Weighted Anderson clusters for the spin-1 Heisenberg trimerized chain

Each cell n ∈ ℤ has spins aₙ, bₙ and cₙ of length 1 (ħ = 1), and

H = Σₙ [aₙ·bₙ + bₙ·cₙ + 0.5 cₙ·aₙ₊₁].

Bound the ground-state energy per cell, e, by sharing each coupling among its copies in a finite cluster, equally and then optimally.

Gaps and percentage ranges come from the printed, rounded bounds, and the ranges are rounded outwards (lower ends down, upper ends up).

If the translates of K add up to H, then e is at least K's lowest level. All bounds are verified and rounded outwards. On the consecutive sites a₁, b₁, c₁, a₂ (written a₁…a₂), equal shares give

K = a₁·b₁ + b₁·c₁ + (1/2) c₁·a₂.

For total spin 0, with a₁ + b₁ of length 0, 1 or 2, the matrix is [[−3, 2√3/3, 0], [2√3/3, −2, √15/6], [0, √15/6, 0]]. The sectors of K begin at −3.7924 for total spin 0 (3 multiplets), −3.497 for 1 (6), −2.714 for 2 (6), −0.625 for 3 (3) and 2.5 for 4 (1). The lowest is a root of 4λ³ + 20λ² + 17λ − 5. So e ≥ −3.793.

On a₁…b₂, equal shares give

K = (1/2) (a₁·b₁ + a₂·b₂ + c₁·a₂) + b₁·c₁.

The lowest sectors of K begin at −3.362 for total spin 0 (6 multiplets), −3.654 for 1 (15), −2.948 for 2 (15) and −1.853 for 3 (10). So e ≥ −3.654.

The lowest multiplet has ⟨a₁·b₁⟩ = −1.32 and ⟨a₂·b₂⟩ = −1.67. To first order, moving part of a positive coupling to a copy with a higher mean raises the level. Optimizing and rounding gives

K = 0.75 a₁·b₁ + 0.25 a₂·b₂ + b₁·c₁ + 0.5 c₁·a₂.

The lowest sectors of K begin at −3.404 for total spin 0, −3.621 for 1, −3.090 for 2 and −2.198 for 3. So e ≥ −3.621.

Matrix-product states of bond dimension χ give e ≤ −3.398 (χ = 2), −3.472 (χ = 4), −3.535 (χ = 8), −3.536 (χ = 16) and −3.537 (χ = 32 to 48). For 8 of the 16 clusters tried, picked by their results, the table has the lower bound with equal shares, that level's total spin, and the bound with optimized shares. A gap is the distance to −3.537 as a fraction of |e| ≈ 3.537.

cluster | spins | states | equal shares | total spin | gap | optimized | gap | time
a₁…a₂ | 4 | 81 | −3.793 | 0 | 7.2% | −3.793 | 7.2% | 0.01 s
c₁…a₃ | 5 | 243 | −3.619 | 1 | 2.3% | −3.619 | 2.3% | 0.01 s
a₁…c₂ | 6 | 729 | −3.686 | 0 | 4.2% | −3.618 | 2.3% | 0.06 s
a₁…a₃ | 7 | 2187 | −3.601 | 1 | 1.8% | −3.573 | 1.0% | 0.04 s
b₁…b₃ | 7 | 2187 | −3.748 | 1 | 6.0% | −3.586 | 1.4% | 0.05 s
c₁…c₃ | 7 | 2187 | −3.601 | 1 | 1.8% | −3.573 | 1.0% | 0.05 s
c₁…a₄ | 8 | 6561 | −3.613 | 0 | 2.1% | −3.573 | 1.0% | 0.3 s
a₁…c₃ | 9 | 19683 | −3.580 | 1 | 1.2% | −3.554 | 0.48% | 0.7 s

So −3.554 ≤ e ≤ −3.537. The lower bound comes from the row a₁…c₃, whose shares are listed below. Optimized, a₁…a₃ already beats the −3.580 of nine spins with equal shares. The cluster b₁…b₃, which cuts a₁·b₁ on the left and b₃·c₃ on the right, leaves an optimized gap of 0.049, which is 1.4 times the 0.036 of a₁…a₃, which cuts c₀·a₁ on the left and a₃·b₃ on the right. On a₁…a₃ optimizing gains 0.028. With the rest kept equal, reweighting aₙ·bₙ and bₙ·cₙ alone recovers 38% of the unrounded gain; cₙ·aₙ₊₁ alone, 36% (separate gains need not add up).

On a₁…c₃, the rounded shares below, listed from left to right, prove e ≥ −3.554. At the optimum, some state of the lowest level gives all copies of a term one mean. The means are uncertified.

term | copies' means at equal shares | new shares | common mean at the optimum | trial state
aₙ·bₙ | −1.60, −1.42, −1.34 | 0.16, 0.56, 0.28 | −1.459 | −1.456
bₙ·cₙ | −1.34, −1.42, −1.60 | 0.28, 0.56, 0.16 | −1.459 | −1.456
cₙ·aₙ₊₁ | −1.35, −1.35 | 0.25, 0.25 | −1.272 | −1.252

The classical energy is −2.5, so fluctuations deepen it by 41.4 to 42.2%. Linear spin-wave theory gives −3.4509, above [−3.554, −3.537].

With coupling J on cₙ·aₙ₊₁, the cluster a₁…b₂ has these rounded best shares. The upper bounds use χ ≤ 16.

J | equal-share bound | shares of aₙ·bₙ | e ≥ | e ≤
0.25 | −3.41501 | 5/6, 1/6 | −3.298 | −3.240
0.75 | −3.964 | 0.6, 0.4 | −3.957 | −3.861
1 | −4.310 | 0.5, 0.5 | −4.310 | −4.204
1.5 | −5.067 | 0.4, 0.6 | −5.052 | −4.930